Fermions at fillings 2/7, 1/2 and 3/5 of the lowest Landau level, with V₁ = 1, V₃ = 0.5, V₅ = 0.2 and V₇ = 0.2

Spin-polarized fermions on the infinite plane are confined to the lowest Landau level, with ν particles per flux quantum. A pair with relative angular momentum m costs Vₘ, with V₁ = 1, V₃ = 0.5, V₅ = 0.2 and V₇ = 0.2, and all others zero. We bound e, the least energy per particle, in this projected model.

Bounds are rounded outwards: lower ones down, and upper ones (the trial states' energies) up. Gaps and percentages come from the printed numbers.

The guiding centres Rⱼ have a structure factor s = ⟨|Σⱼ exp(ik·Rⱼ)|²⟩/N ≥ 0, averaged over angles and without the mean density's peak. Write x = k² and [f] = ∫s f exp(−x/2) dx. A particle has on average aₘ = 2ν − 2(−1)ᵐ + [Lₘ] ≥ 0 partners of relative angular momentum m, with Laguerre's Lₘ(x). The statistics make aₘ = 0 for even m. Pairs of holes can't be negative in number either, so aₘ ≥ 8 − 4/ν for odd m. With U = L₁ + 0.5L₃ + 0.2L₅ + 0.2L₇ = 19/10 − (49/10)x + (77/20)x² − (19/12)x³ + (1/3)x⁴ − (11/300)x⁵ + (7/3600)x⁶ − (1/25200)x⁷, e = ½ΣVₘaₘ = 1.9ν + 1.9 + [U]/2. Since s ≥ 0, any W ≤ U has [W] ≤ [U]. A certificate is a W whose moment the constraints bound from below. Interval arithmetic proves each inequality for all x > 0.

Those are the pair constraints. For three-fermion operators O, ⟨O†O + OO†⟩ ≥ 0 gives matrix conditions on the same unknowns. T2 is for a pair with odd m and a hole with angular momentum j about it, up to some m + j. Its diagonal is aₘ/4 + [ψ] ≥ 1, where ψ = 2(i!/(i + l)!) xˡ Lᵢ⁽ˡ⁾(x)² exp(−x/2), i = min(m, j) and l = |m − j|. T1 is for three particles, up to some total angular momentum, and starts with 3a₁ + a₃ ≥ 16 − 16/(3ν).

ν = 2/7. Use T2 for m = 3 and j = 6, with ψ = (1/60)x³(20 − 15x + 3x² − (1/6)x³)² exp(−x/2). The optimum with pair constraints alone violates it, with a₃/4 + [ψ] = 0.890.
W = −1.474L₀ + 0.001L₁ − 0.722L₂ + 0.01775L₃ − 0.346L₄ − 0.131L₆ + 0.125L₇ − 0.028L₈ + 0.005L₁₀ + 0.002L₁₁ + 0.071ψ = −2.55025 + 2.83675x − 2.53375x²/2 + 0.24925x³/6 + 1.814x⁴/24 − 2.455x⁵/120 + 1.934x⁶/720 − 1.161x⁷/5040 + 0.527x⁸/40320 − 0.16x⁹/362880 + 0.027x¹⁰/3628800 − 0.002x¹¹/39916800 + 0.071ψ ≤ U

x | 0.5 | 1 | 1.7 | 4.7 | 8.9 | 15
U | 0.234 | −0.435 | −0.774 | −2.958 | −18.20 | −150
W | −1.419 | −0.837 | −0.774 | −2.960 | −18.21 | −152

So [W] = −5.6125 + 5.1005ν + 0.001a₁ + 0.125a₇ + 0.002a₁₁ + 0.071(a₃/4 + [ψ] − 1), and e ≥ 171/70 − 58173/28000 = 0.36525.

ν = 1/2.
W = −1.62L₀ − 0.77L₂ − 0.36L₄ − 0.1L₆ + 0.2L₇ = −2.65 + 2.18x − 0.23x²/2 − 3.56x³/6 + 5.14x⁴/24 − 3.6x⁵/120 + 1.3x⁶/720 − 0.2x⁷/5040 ≤ U

x | 0.5 | 1 | 1.8 | 4 | 6.4 | 10 | 15.8
U | 0.234 | −0.435 | −0.810 | −2.332 | −5.121 | −31.15 | −194
W | −1.650 | −0.992 | −0.819 | −2.891 | −5.133 | −35.29 | −194

So [W] = −6.1 + 5.3ν + 0.2a₇, and e ≥ 2.85 − 1.725 = 1.125.

ν = 3/5. Use the same certificate.

So [W] = −199/75 + 0.2(a₇ − 4/3), and e ≥ 3.04 − 199/150 = 257/150.

Upper bounds come from Hartree–Fock states. Uniform occupation gives 2νΣVₘ, and each density wave adds its direct energy less its exchange. Laughlin's 1/p state has aₘ = 0 for m < p, so its energy is at most the largest that the constraints then allow. Two crystals that converged poorly are left out.

State | ν = 2/7 | ν = 1/2 | ν = 3/5
uniform occupation | 1.086 | 1.900 | 2.280
stripes | 0.713 (period 5.6) | 1.621 (period 5.3) | 2.059 (period 5.2)
triangular Wigner crystal | 0.646 | 1.580 | 2.024 (of holes)
triangular crystal of 2-particle bubbles | 0.717 | 1.613 | 2.040 (of holes)
Laughlin fluid | 1.106 (1/3 with quasiholes) | – | –
triangular crystal of 3-particle bubbles | – | 1.623 | 2.092 (of holes)
triangular crystal of 4-particle bubbles | – | 1.673 | 2.177 (of holes)
domains of Laughlin's 1/3 and 2/3 | – | 2.004 | 2.304

Optimized lower bounds follow, first from the pair constraints up to a given m, and last with one group of them left out.

Constraints | ν = 2/7 | ν = 1/2 | ν = 3/5 | Time
m ≤ 7 | 0.159 | 1.130 | 1.717 | 0.02 s
m ≤ 11 | 0.344 | 1.304 | 1.833 | 0.04 s
m ≤ 15 | 0.361 | 1.318 | 1.843 | 0.05 s
m ≤ 19 | 0.365 | 1.322 | 1.844 | 0.07 s
pairs and T1 to 15 | 0.365 | 1.402 | 1.867 | 0.2 s
pairs and T2 to 4 | 0.365 | 1.322 | 1.844 | 0.09 s
pairs and T2 to 10 | 0.390 | 1.388 | 1.872 | 0.3 s
pairs and T1 to 15 and T2 to 16 | 0.433 | 1.442 | 1.914 | 0.9 s
m ≤ 19 without aₘ ≥ 0 | 0.242 | 1.309 | 1.844 | –
m ≤ 19 without hole pairs | – | – | 1.807 | –

With gaps relative to the best trial energy:
At ν = 2/7, 0.433 ≤ e ≤ 0.646 (33%); T1 and T2 close 24% of the gap that pairs leave.
At ν = 1/2, 1.442 ≤ e ≤ 1.580 (8.7%); T1 and T2 close 47% of the gap that pairs leave.
At ν = 3/5, 1.914 ≤ e ≤ 2.024 (5.4%); T1 and T2 close 39% of the gap that pairs leave.

The first amplitudes at the relaxations' optima are uncertified, and 0 means under 0.0005.

m | 1 | 3 | 5 | 7
ν = 2/7: aₘ with pair constraints | 0.18 | 0 | 2.74 | 0
with T1 and T2 | 0.03 | 0.76 | 2.12 | 0.15
in the best trial state | 0.13 | 0.89 | 1.81 | 1.74
ν = 1/2: aₘ with pair constraints | 1.27 | 1.28 | 3.69 | 0
with T1 and T2 | 1.24 | 1.67 | 2.70 | 1.34
in the best trial state | 1.18 | 2.57 | 1.99 | 1.50
ν = 3/5: aₘ with pair constraints | 2.04 | 1.33 | 3.58 | 1.33
with T1 and T2 | 1.80 | 2.13 | 2.96 | 1.87
in the best trial state | 1.72 | 2.67 | 2.74 | 2.19